Moment bounds for a ligand-bridged pair of spin-3/2 ions, with an extra electron

The cluster has seven orbitals and nine electrons, with model parameters in eV:
- ions A and B: orbitals d₁, d₂ and d₃ at ε = −6.8; U = 4, J = 0.8
- ligand L: orbital p at ε = −4; U = 4
Each atom has Σ εᵢnᵢ + U Σ nᵢ↑nᵢ↓, plus Kanamori's (U − 5J/2)nᵢnⱼ − 2J Sᵢ·Sⱼ + J(c†ᵢ↑c†ᵢ↓cⱼ↓cⱼ↑ + h.c.) for each pair of its orbitals. The hopping −t Σσ (c†ᵢσ cⱼσ + h.c.) has t = 1 for A(d₁)–L(p) and B(d₁)–L(p).

E(S) is this finite model's lowest energy with total spin S, measured from −33.2 eV, the rounded minimum without hopping. Do high-degree operators on single atoms or bilinears between atoms give the better lower bound?

Bounds are rounded outwards (lower ones down, upper ones up). Gaps and percentages come from the printed numbers.

Writing n(s) for n electrons with spin s, the interacting atoms have these lowest energies at and near their fillings:
- A and B: 2(0) at −10.4; 2(1) at −12; 3(1/2) at −13.2; 3(3/2) at −15.6; 4(0) at −12; 4(1) at −13.6; 5(1/2) at −10
- L: 0(0) at 0; 1(1/2) at −4; 2(0) at −4

Without hopping, a lowest state has 3(3/2) on A, 2(0) on L and 4(1) on B, at −15.6 − 4 − 13.6. With it, numerical eigenvectors give E(1/2) ≤ −0.7339, E(3/2) ≤ −0.6956 and E(5/2) ≤ −0.7320. For certified lower bounds we minimize ⟨H⟩ over symmetric moments that make ⟨X†Y⟩ positive semidefinite for X and Y in one list for the whole cluster, in a state annihilated by Σnᵢ − 9, by the total Sᶻ − S and S⁺, and by operators that lead to an impossible sector. The list always has 1, c, c† and the bilinears within each atom.

One route adds the bilinears between atoms, which gives the D, Q and G conditions. The other makes each interacting atom's density matrix positive, and adds the spin-½ parts of its cubic operators c†cc and quintic ones c†c†ccc, with adjoints, in which just one orbital, a hopping one, appears an odd number of times. For example, with A's orbitals numbered in order, the commutator of c₁↑ with that atom's energy is −6.8c₁↑ + 4n₁↓c₁↑ + 1.6n₂↑c₁↑ + 2.4n₂↓c₁↑ − 0.8S⁻₂c₁↓ + 0.8c†₁↓c₂↓c₂↑ + 1.6n₃↑c₁↑ + 2.4n₃↓c₁↑ − 0.8S⁻₃c₁↓ + 0.8c†₁↓c₃↓c₃↑. Spin dressing adds Sᶻc↑ + S⁻c↓, with an ion's spin and another atom's hopping electron.

constraints | moments for each S | seconds | E(1/2) ≥ | E(3/2) ≥ | E(5/2) ≥ | gap/|E(1/2)|
atomic density matrices | 90, 90, 90 | 0.4 | −1.465 | −1.228 | −0.7321 | 100%
those + cubic | 136, 136, 136 | 1.1 | −0.945 | −0.925 | −0.7321 | 29%
those + cubic + quintic | 386, 386, 386 | 4.8 | −0.908 | −0.886 | −0.7321 | 24%
DQG | 96, 96, 96 | 0.6 | −1.082 | −1.045 | −0.7321 | 47%
DQG + atomic density matrices | 134, 134, 134 | 1.4 | −0.874 | −0.824 | −0.7321 | 19%
both routes | 412, 412, 412 | 5.5 | −0.8276 | −0.7829 | −0.7321 | 13%
both + spin dressing | 529, 529, 529 | 9.3 | −0.7780 | −0.7430 | −0.7321 | 6.0%

For the doublet, which hopping takes down to −0.734 eV, DQG leaves 2.0 times the gap that the atomic route does. The trial states put the sextet 1.9 meV above the doublet, and the table proves at least 1.8 meV. These are some uncertified optimal moments for S = 1/2, each rounded on its own, where a hop is Σσ (c†c + h.c.).

mean of | first row | with cubic | DQG | last row | trial state, symmetrized
electrons in A(d₁) | 1.126 | 1.185 | 1.100 | 1.168 | 1.117
electrons in A(d₂) | 1.293 | 1.238 | 1.249 | 1.227 | 1.250
electrons in L(p) | 1.577 | 1.677 | 1.803 | 1.757 | 1.767
spin squared on A | 2.505 | 2.552 | 2.645 | 2.642 | 2.653
hop A(d₁)–L(p) | 1.155 | 0.833 | 0.652 | 0.704 | 0.693
spin product of A and B | −1.972 | −2.074 | −2.215 | −2.228 | −2.236

Scaling every hopping changes the comparison as follows, leaving out S = 5/2 (within 1 meV throughout).

S | factor | E(S) ≤ | with cubic | gap | DQG | gap
1/2 | 0.25 | −0.0484 | −0.0706 | 46% | −0.445 | 819%
1/2 | 0.5 | −0.1916 | −0.2695 | 41% | −0.577 | 201%
1/2 | 2 | −2.5416 | −2.919 | 15% | −2.838 | 12%
1/2 | 4 | −7.3822 | −7.852 | 6.4% | −7.692 | 4.2%
3/2 | 0.25 | −0.0509 | −0.0703 | 38% | −0.445 | 774%
3/2 | 0.5 | −0.1928 | −0.2673 | 39% | −0.574 | 198%
3/2 | 2 | −2.4175 | −2.797 | 16% | −2.624 | 8.5%
3/2 | 4 | −7.2886 | −7.595 | 4.2% | −7.3290 | 0.55%